Is there a gap in a qubit chain with the moves 001 ↔ 100 and 011 ↔ 110?

Each site of an infinite chain has the states |0⟩, |1⟩, and H = Σhᵢ, where hᵢ acts on 3 consecutive sites as P₁ + 2P₂ + P₃, with orthogonal projectors on
P₁: |001⟩ − 2|100⟩
P₂: |011⟩ − 2|110⟩
P₃: |111⟩
Bound Δ, the infimum of the positive spectrum over all finite defects and domain walls between zero-energy states.

All bounds are rounded outwards (lower ones down, upper ones up). The percentage width comes from the printed bounds, as does the percentage after “at least”, which is rounded down.

The moves conserve the count N(1). Up to period 3, the repeating patterns on which no term acts are 0 and 01.

Upper bounds. H maps a finite defect in such patterns only to other shapes and positions of it, and any positive level among these is at least Δ (z is the Bloch phase per step, tried at ±1). A search of hundreds of defects for low levels gave these examples:
- …0101 1 1010… only hops, in steps of 2. On it 5H = 15 − 4z − 4z⁻¹. At z = 1 this is 7/5.
- …000 1 000… only hops, in steps of 2. On it 5H = 5 − 2z − 2z⁻¹. At z = 1 this is 1/5.

On 4 sites, h₁+h₂ splits the strings on which it acts into connected classes:
0001 0100 (and 1 more with this spectrum): [[1,−2], [−2,4]]/5, eigenvalues 0, 1
0011 0110 1001 1100: [[3,−4,−2,0], [−4,10,0,−4], [−2,0,5,−2], [0,−4,−2,12]]/5, characteristic polynomial x(25x³ − 150x² + 271x − 150), eigenvalues 0, 1.10, 1.70, 3.19
0111 1101: [[7,−4], [−4,8]]/5, characteristic polynomial 5x² − 15x + 8, eigenvalues (15 − √65)/10, (15 + √65)/10
1011 1110: [[2,−4], [−4,13]]/5, characteristic polynomial 5x² − 15x + 2, eigenvalues (15 − √185)/10, (15 + √185)/10
1111: 2

On 5 sites, h₁+h₂+h₃ has these classes:
00001 00100 10000 (and 1 more with this spectrum): [[1,−2,0], [−2,5,−2], [0,−2,4]]/5, eigenvalues 0, 3/5, 7/5
00010 01000: [[1,−2], [−2,4]]/5, eigenvalues 0, 1
00011 00110 01001 01100 10010 11000: [[3,−4,−2,0,0,0], [−4,11,0,−4,−2,0], [−2,0,5,−2,0,0], [0,−4,−2,14,0,−4], [0,−2,0,0,5,−2], [0,0,0,−4,−2,12]]/5, characteristic polynomial x(625x⁵ − 6250x⁴ + 23150x³ − 39700x² + 31505x − 9282), eigenvalues 0, 0.788, 1.11, 1.78, 2.48, …
00111 01101 10011 10110 11001 11100: [[8,−4,−2,0,0,0], [−4,10,0,0,−4,0], [−2,0,7,−4,−2,0], [0,0,−4,10,0,−4], [0,−4,−2,0,13,−2], [0,0,0,−4,−2,17]]/5, characteristic polynomial (x − 2)(x − 4)(625x⁴ − 4375x³ + 10025x² − 8425x + 2078), eigenvalues 0.422, 1.07, 2, 2.29, …
01011 01110 11010: [[2,−4,0], [−4,15,−4], [0,−4,8]]/5, characteristic polynomial 25x³ − 125x² + 134x − 16, eigenvalues 0.136, 1.33, 3.53
01111 11011 11110: [[12,−4,0], [−4,10,−4], [0,−4,18]]/5, eigenvalues 6/5, 14/5, 4
10111 11101: [[7,−4], [−4,13]]/5, eigenvalues 1, 3
11111: 3

A short certificate, checked exactly, is M = 0.6{h₁,h₂} + 0.4{h₂,h₃} + {h₁,h₃} + ΣᵢΣ_P aᵢ(P) g(P) Pᵢ ≥ 0, where h = Σg(P) P:
projector | g | a₁, a₂, a₃ | g − Σa
P₁ | 1 | 0.6, 0.01, 0.27 | 0.12
P₂ | 2 | 0.6, 0.2, 1.08 | 0.12
P₃ | 1 | −0.8, 0.25, 1.43 | 0.12
The anticommutators have total weight 1 at each distance up to 2, as in H², and farther terms commute and have products ≥ 0. So the translates of M add up to at most H² − 0.12H, and Δ ≥ 0.12.

Lower bounds. Let εₘ be the least nonzero level of m consecutive terms with open ends. Terms more than 2 apart commute, so their products are ≥ 0, and ‖h‖ ≤ 2. Squaring the block and adding its translates, as Knabe did, then gives Δ ≥ (mεₘ − 2² × 2)/(m − 2), which no length below makes positive. More flexibly, a semidefinite program makes Σᵢⱼhᵢhⱼ/(m − |i − j|) − γΣhᵢ/m + Y⊗1 − 1⊗Y ≥ 0 on the block, where Y acts on the excited states of m − 1 terms, within each class of strings that they connect. Over all translates Y cancels and only distant products are missing, so H² ≥ γH and Δ ≥ γ.
m | largest matrix | εₘ ≥ | in the class of | unknowns in Y | γ | seconds
3 | 6 | 0.1362 | 01011 | 15 | 0.1922 | 0.07
4 | 9 | 0.1033 | 001011 | 59 | 0.199999 | 0.1
5 | 18 | 0.1025 | 0001011 | – | not run | 0.02
6 | 36 | 0.0938 | 00001011 | – | not run | 0.04
7 | 60 | 0.0936 | 000001011 | – | not run | 0.05
8 | 100 | 0.0909 | 0000001011 | – | not run | 0.09
9 | 200 | 0.0908 | 00000001011 | – | not run | 0.4

What mattered at m = 4. Each version of that inequality is limited by a worst block state (uncertified), whose products at distance 0, 1, … add up to about the best γ, in units of its energy. With Y = 0 it has 3, 6, 49, 42% of its energy on successive terms, whereas Y forces equal shares.
version | % of its energy in the leading parts of h | products by distance | γ
Y = 0 | P₃: 52, P₂: 48 | 1.483, −1.387, −0.502, ≈0 | none
no products beyond distance 2 | P₁: 100 | 1.000, ≈0, −0.800 | 0.199999
full | P₁: 100 | 1.000, ≈0, −0.800, ≈0 | 0.199999

So 0.199999 ≤ Δ ≤ 1/5, a width of under 0.001% of the upper bound. The level ε₉ ≤ 0.0909, with ≈0, <1, <1, 2, <1, 10, 1, 65, 22% of its energy on successive terms, lies at least 54% below Δ: the ends put it inside the bulk gap.